A particle in a dodecomino

· · · A ·
B C D E ·
F G H I J
· K L · ·

A to L are unit squares. Bound the lowest eigenvalue λ of the continuum −∇² in the lettered region, with ψ = 0 on its walls. Where is the coarse lower bound's slack?

Bounds are rounded outwards (lower ones down, upper ones up). Gaps come from the printed bounds.

Enlarging the region lowers λ, so the enclosing 5×4 box gives λ ≥ π²(1/25 + 1/16) ≥ 1.011. Rounding it into a disc of the same area 12 also lowers it (Faber–Krahn), so λ ≥ 2.4048²π/12 ≥ 1.514. Along a wall-to-wall chord of length ℓ, the kinetic energy is at least π²/ℓ² per unit probability. Summed over the axis-parallel chords through a point, 1/ℓ² is 1/25 + 1/9 = 34/225 in G, H and I; 1/16 + 1/9 = 25/144 in C, D and E; 1/25 + 1/4 = 29/100 in F; 1/16 + 1/4 = 5/16 in B; 1/9 + 1/4 = 13/36 in K and L; 1/25 + 1 = 26/25 in J; and no less in A. So λ ≥ 34π²/225 ≥ 1.491.

The inscribed 4×2 rectangle BCDEFGHI gives λ ≤ 5π²/16 ≤ 3.085. A better trial state mixes the normalized ground states of two rectangles, each extended by zero: u₁ on BCDEFGHI (4×2, level 3.085) and u₂ on CDGHKL (2×3, level 3.565). Where they overlap, (∫uᵢuⱼ, ∫∇uᵢ·∇uⱼ) is (0.687, 1.18) for u₁u₂. These are rounded to the safe side, and ψ = 10u₁ + 7u₂ has ∫ψ² ≥ 245.18 and ∫|∇ψ|² ≤ 648.385, so λ ≤ 2.645.

Hersch's method gives each shared edge its own number p, and adds p∫ψ² over that edge to the energy on one side and −p∫ψ² on the other, which changes nothing in total. Each square then separates into intervals with these Robin coefficients at their ends (∞ at walls), and λ is at least the lowest square's level. The table gives each interval's two coefficients and its ground state, with rounded constants and coordinates measured within the square, and adds up the exact levels, each rounded down.

square | x ends: ground state | y ends: ground state | level ≥
A | (∞, ∞): sin(πx) | (−2.8, ∞): sinh(2.78(1−y)) | 9.869 − 7.720 = 2.149
B | (∞, −0.81): sin(0.741x) | (−0.41, ∞): sin(1.26(1−y)) | 0.548 + 1.575 = 2.123
C | (0.81, −0.05): cos(0.755x − 0.82) | (−0.42, ∞): sin(1.25(1−y)) | 0.569 + 1.551 = 2.120
D | (0.05, 0.43): cos(0.656x − 0.076) | (−0.36, ∞): sin(1.30(1−y)) | 0.430 + 1.692 = 2.122
E | (−0.43, ∞): sin(1.24(1−x)) | (−0.45, 2.8): sin(0.775(1−y) + 0.27) | 1.527 + 0.600 = 2.127
F | (∞, −1.34): sinh(1.05x) | (∞, 0.41): sin(1.80y) | −1.093 + 3.223 = 2.130
G | (1.34, −0.04): cos(0.924x − 0.97) | (1.09, 0.42): cos(1.13y − 0.77) | 0.853 + 1.268 = 2.121
H | (0.04, 1.19): cos(0.943x − 0.042) | (1.13, 0.36): cos(1.11y − 0.79) | 0.889 + 1.229 = 2.118
I | (−1.19, 2.8): sinh(1.07(1−x) + 0.40) | (∞, 0.45): sin(1.81y) | −1.149 + 3.290 = 2.141
J | (−2.8, ∞): sinh(2.78(1−x)) | (∞, ∞): sin(πy) | −7.720 + 9.869 = 2.149
K | (∞, −0.03): sin(1.55x) | (∞, −1.09): sinh(0.524y) | 2.407 − 0.275 = 2.132
L | (0.03, ∞): sin(1.59(1−x)) | (∞, −1.13): sinh(0.633y) | 2.527 − 0.401 = 2.126

Hence λ ≥ 2.118, set by H. Subdividing tightens this. Each row below uses the optimal p on its grid for the lower bound, and Rayleigh–Ritz with piecewise biquadratic functions for the upper one. Graded parts grow as 1:3:5:… from both ends.

parts per side | numbers p | functions | lower | upper | gap/upper | time
1 | 15 | 31 | 2.123 | 2.296 | 7.5% | 8 ms
2 equal | 78 | 157 | 2.183 | 2.275 | 4.0% | 20 ms
4 equal | 348 | 697 | 2.223 | 2.267 | 1.9% | 40 ms
8 equal | 1464 | 2929 | 2.244 | 2.264 | 0.88% | 0.1 s
8 graded | 1464 | 2929 | 2.2522 | 2.2620 | 0.43% | 0.1 s
16 graded | 6000 | 12001 | 2.2588 | 2.2617 | 0.13% | 0.7 s

The certificate's 2.118 closes 81% of the gap between Faber–Krahn's 1.514 and the upper bound 2.2617.

With undivided squares, the best p makes all 12 levels equal, and their Lagrange multipliers act as probabilities. On the best trial state the 12 inequalities have a total slack of 2.2617 − 2.123 ≈ 0.14. The shares, uncertified, are:

square | multiplier | trial probability | slack
H | 27.2% | 27.1% | 34.7%
G | 25.4% | 25.9% | 31.0%
D | 12.4% | 13.3% | 3.1%
C | 10.8% | 12.3% | 0.4%
L | 4.9% | 4.3% | 4.9%
K | 4.8% | 4.2% | 4.4%
I | 4.7% | 4.1% | 7.9%
E | 4.0% | 3.3% | 7.1%
F | 3.3% | 3.1% | 4.6%
B | 2.3% | 2.3% | 0.4%
A | 0.1% | 0.1% | 0.9%
J | 0.1% | 0.1% | 0.6%
sum as rounded | 100.0% | 100.1% | 100.0%